Two qubits with antisymmetric exchange, and one mode with bond coupling

With Pauli matrices X, Y, Z and an untruncated oscillator a, in units of a's quantum,
H = 1.5(Z₁ + Z₂) + 0.25(X₁Z₂ − Z₁X₂) + a†a + 0.4(X₁Z₂ − Z₁X₂)(a + a†).
Bound the ground energy E from below, by sums of squares and by constraints on the ground state's moments.

Bounds are rounded outwards (lower ones down, upper ones up). Gaps and percentages come from the printed numbers.

H is real. A Ritz state with up to 8 quanta gives E ≤ −3.15035051, which is S ≈ 0.109 below the uncoupled level at −3.041. Dropping the square A†A with A = 0.4(X₁Z₂ − Z₁X₂) + a leaves −0.32 + 1.5(Z₁ + Z₂) + 0.25(X₁Z₂ − Z₁X₂) + 0.32Y₁Y₂, so E ≥ −3.3877, a gap of 2.2 S.

Any other squares A†A may be dropped too, if what remains acts on the qubits alone. Letting A combine a, a† and qubit operators of the same symmetry gives −3.1521, closing 99% of that gap. Further terms in A, the best pair first, with the runners-up in brackets:
Y₁Y₂a and Y₁Y₂a†: −3.15049, 99.9% closed (in their place, the pair with Z₁a would reach about −3.15073 and that with Z₂a −3.15073).

Pruned and rounded, such a certificate is H = R + Σ Qᵢⱼvᵢ†vⱼ, with Q positive semidefinite and given by its lower triangle:
v = (Z₂, X₁Z₂, iY₁Z₂, Z₁X₂, iZ₁Y₂, a, a†),
Q = [0.062; −0.122, 0.412; 0.128, −0.378, 0.361; 0.109, −0.383, 0.35, 0.361; −0.131, 0.384, −0.364, −0.356, 0.372; 0.059, 0.254, −0.145, −0.267, 0.147, 0.936; −0.059, 0.146, −0.145, −0.133, 0.147, 0, 0.064].
Expanding reproduces H's terms with oscillators, here up to adjoints:
X₁Z₂a: 0.254 + 0.146 = 0.4
Z₁X₂a: −0.267 − 0.133 = −0.4
a†a: 0.936 + 0.064 = 1
Z₂a: 0.059 − 0.059 = 0
iY₁Z₂a: 0.145 − 0.145 = 0
iZ₁Y₂a: −0.147 + 0.147 = 0
What remains is R = −1.632 + 0.244X₁ + 0.744Z₁ + 0.788Z₂ + 0.728X₁X₂ + 0.25X₁Z₂ + 0.766Y₁Y₂ + 0.012Z₁X₂, whose lowest eigenvalue gives E ≥ −3.165. This short version closes 94% of the first gap.

Allowing every A that is linear in the oscillator is the same as minimizing ⟨H⟩ over moments of degree 2 with all ⟨A†A⟩ ≥ 0, and gives −3.1503525. An eigenstate also has ⟨[H, O]⟩ = 0.
A ground state has ⟨O†[H, O]⟩ ≥ 0 as well, since O cannot lower its energy. One case limits the fourth moment:
O = a²: ⟨0.8(X₁Z₂a†²a − Z₁X₂a†²a) + 2a†²a²⟩ ≤ 0.

In the table O runs over the products whose commutator fits the degree, and ⟨Oᵢ†[H, Oⱼ]⟩ is a positive matrix. A row keeps the bound from a subset of its constraints if that came out higher.
constraints | moments | lower bound | gap/S | time
degree 2: squares | 51 | −3.1503525 | 1.8e-5 | 20 ms
and [H, O] | 51 | −3.15035110 | 5.4e-6 | 20 ms
and O†[H, O] | 51 | −3.15035110* | 5.4e-6 | 50 ms
degree 4: squares alone | 125 | −3.1503525 | 1.8e-5 | 40 ms
and O†[H, O] for O = a² | 125 | −3.15035102 | 4.7e-6 | 40 ms
and [H, O] | 125 | −3.15035070 | 1.7e-6 | 60 ms
and O†[H, O] | 125 | −3.15035052* | 9.2e-8 | 0.2 s
*Proved, but the solver was too inaccurate to tell whether these constraints give more.
Squares of degree 4 alone gain nothing, as their quartic terms cannot cancel. The solver's residuals are bounded with the ground state's ‖aᵏψ‖ ≤ 0.8ᵏ, which follows from taking those powers for O. Maximizing ⟨H⟩ under the last row's constraints gives E ≤ −3.1503505 with no trial state.

With ⟨H⟩ held below the Ritz bound, the sixth row encloses these moments of the equal mixture of ground states:
moment | first row's optimum (uncertified) | proved
⟨Z₁⟩ | −0.947 | [−0.9475, −0.9474]
⟨Z₂⟩ | −0.947 | [−0.9475, −0.9474]
⟨X₁Z₂⟩ | −0.242 | [−0.2416, −0.2415]
⟨Z₁X₂⟩ | 0.242 | [0.2415, 0.2416]
⟨X₁Z₂a⟩ | −0.159 | [−0.1589, −0.1588]
⟨Z₁X₂a⟩ | 0.159 | [0.1588, 0.1589]
⟨a²⟩ | 0.127 | [0.1270, 0.1271]
⟨a†a⟩ | 0.067 | [0.0669, 0.0670]